Extended Bose–Hubbard model on the ABB chain at filling 1

Each site of the infinite ABB chain (the pattern A, B, B repeats) holds any number of bosons, n = b†b. An A site (1/3 of all) has 2 AB bonds, and a B site has 1 AB bond and 1 BB bond.
H = −Σ_AB K_ij − Σ_BB K_ij + 3 Σ_AB n_i n_j + 3 Σ_BB n_i n_j + Σ u_i, with K_ij = b_i†b_j + h.c. and u = 8n(n − 1), to which B sites add 16n.
Bound e, the lowest energy per site at mean density ⟨n⟩ = 1.

Bounds and percentage ranges are rounded outwards (lower ends down, upper ends up). Gaps and other percentages come from the printed numbers.

Anderson's bound writes H as a sum of overlapping cluster Hamiltonians h, each at least its lowest level. A chemical potential handles the density: replacing u by v = u − 23n shifts e by −23. Each h conserves N = Σ n, so small N can be diagonalized (levels at or near the minimum are rounded down, to certified floors). For the tail of large N, h is bounded by a sum of one-site floors, since ±K_ij ≤ n_i + n_j, and n_i n_j ≥ 0.
An AB bond, from A to B, has h = −K₁₂ + 3n₁n₂ + ½v₁ + ½v₂. On |0, 2⟩, |1, 1⟩, |2, 0⟩ it is [1, −√2, 0; −√2, −12, −√2; 0, −√2, −15]. For N = 0…4 the lowest levels are 0, −11.623, −15.5785, −13.834, −6.8. For whole n the floor is 4n² − 16.5n ≥ 5n − 28.5 on A and 4n² − 8.5n ≥ 5n − 11 on B, so h ≥ 5N − 39.5, which is at least −14.5 from N = 5 on.
A BB bond has h = −K₁₂ + 3n₁n₂ + ½(v₁ + v₂). On |1, 1⟩, |2, 0⟩ (symmetrized) it is [−4, −2; −2, 1]. For N = 0…3 the lowest levels are 0, −4.5, −4.7016, 1.255. For whole n the floor is 4n² − 8.5n ≥ 5n − 11 on each end, so h ≥ 5N − 22, which is at least −2 from N = 4 on.
So e ≥ 23 + 2/3 × (−15.5785) + 1/3 × (−4.7016) ≥ 11.047.

For the star of bonds around an A site, let h be 0.89u − 19.2n at the centre, plus the mean of 0.8u − 17.8n − 1.54K + 3.12n n_centre over its 2 AB neighbours. For N = 0…6 the lowest levels are 0, −19.271, −24.693, −24.7972, −23.883, −17.914, −10.519. For whole n the floor is 7.12n² − 27.86n ≥ 9n − 46.5 on the centre and 3.2n² − 6.47n ≥ 9n − 18.14 on each of 2 tips, so h ≥ 9N − 82.78, which is at least −19.78 from N = 7 on.
For the star of bonds around a B site, let h be 0.48u − 11.4n at the centre, plus 0.055u − 1.9n − 0.23K + 1.44n n_centre for its AB neighbour, plus 0.12u − 2.7n − 0.5K + 1.5n n_centre for its BB neighbour. For N = 0…5 the lowest levels are 0, −3.829, −4.4272, −4.417, −4.221, −3.44, and none is below −2.266 from there to N = 9. For whole n the floor is 3.84n² − 8.29n ≥ 3n − 7.45 on the centre, 0.44n² − 2.57n ≥ 3n − 17.58 on one tip and 0.96n² − 2.24n ≥ 3n − 7.08 on one tip, so h ≥ 3N − 32.11, which is at least −2.11 from N = 10 on.
The stars add up to H with u replaced by u − 23n, so e ≥ 23 + 1/3 × (−24.7972) + 2/3 × (−4.4272) ≥ 11.782.

Trial states bound e from above. The best Gutzwiller product of one-site states that was found has probabilities P(0), P(1), … ≈ <0.001, 0.095, 0.883, 0.022, <0.001, … with |⟨b⟩| = 0.66 on A, and 0.469, 0.526, 0.005, <0.001, … with |⟨b⟩| = 0.57 on B. From its unrounded amplitudes, on-site energy 10.843, neighbours' interaction 2.356 and hopping −0.719 give e ≤ 12.480. Products of clusters of 2 sites, holding 1/2 of the AB bonds and 1/2 of the BB bonds, give 12.281. Matrix-product states of bond dimension 2, 4, 8 and 12 give 12.100, 12.014, 12.006 and 12.006.

In the table, a cluster's bonds first have equal weights within a class, each with its share of its ends. Then each u, n, K_ij and n_i n_j gets its own weight. The chemical potential is optimized for every entry. Sectors up to the listed N are certified one by one, on symmetric states, which hold the lowest level by Perron–Frobenius. An asterisk means that the tail's floor is reached, so a higher N could do better. Gaps from the reweighted bounds to 12.006 are relative to T = 0.961, the size of the hopping energy in the matrix-product state.
clusters | sites | N ≤ | states in the largest sector | e ≥ (equal) | e ≥ (reweighted) | gap | seconds
bonds | 2, 2 | 24 | 25 | 11.047 | 11.688 | 33% | 0.2
stars | 3, 3 | 8 | 45 | 11.563 | 11.790 | 22% | 0.2
4 consecutive sites | 4, 4 | 10 | 286 | 11.754 | 11.939 | 7.0% | 0.5
5 consecutive sites | 5, 5 | 13 | 2380 | 11.765 | 11.966 | 4.2% | 2
6 consecutive sites | 6, 6 | 18 | 33649 | 11.819 | 11.970* | 3.7% | 71

For the 6 consecutive sites, leaving the weights of n, of u or of the bonds unoptimized gives 11.950, 11.950 or 11.938. With all weights free, also making equivalent sites agree on every P(n) up to n = 4 is inconclusive, as that search ended with a weaker bound. Thus 11.970 ≤ e ≤ 12.006, and the Gutzwiller bound is too high by 49% to 54% of T.

With the hopping scaled by s, using reweighted 5 consecutive sites:
s | e ≥ | Gutzwiller e ≤ | its largest |⟨b⟩|
1/4 | 12.561 | 12.667 | 0
1/2 | 12.409 | 12.667 | 0
3/4 | 12.210 | 12.637 | 0.55
5/4 | 11.688 | 12.284 | 0.77
3/2 | 11.382 | 12.057 | 0.86
2 | 10.715 (limited by the tail) | 11.525 | 0.97
As e is concave in s, the true hopping energy at s = 1 is at least (11.382 − 12.006)/0.5 = −1.248 and at most (12.006 − 12.21)/0.25 = −0.816.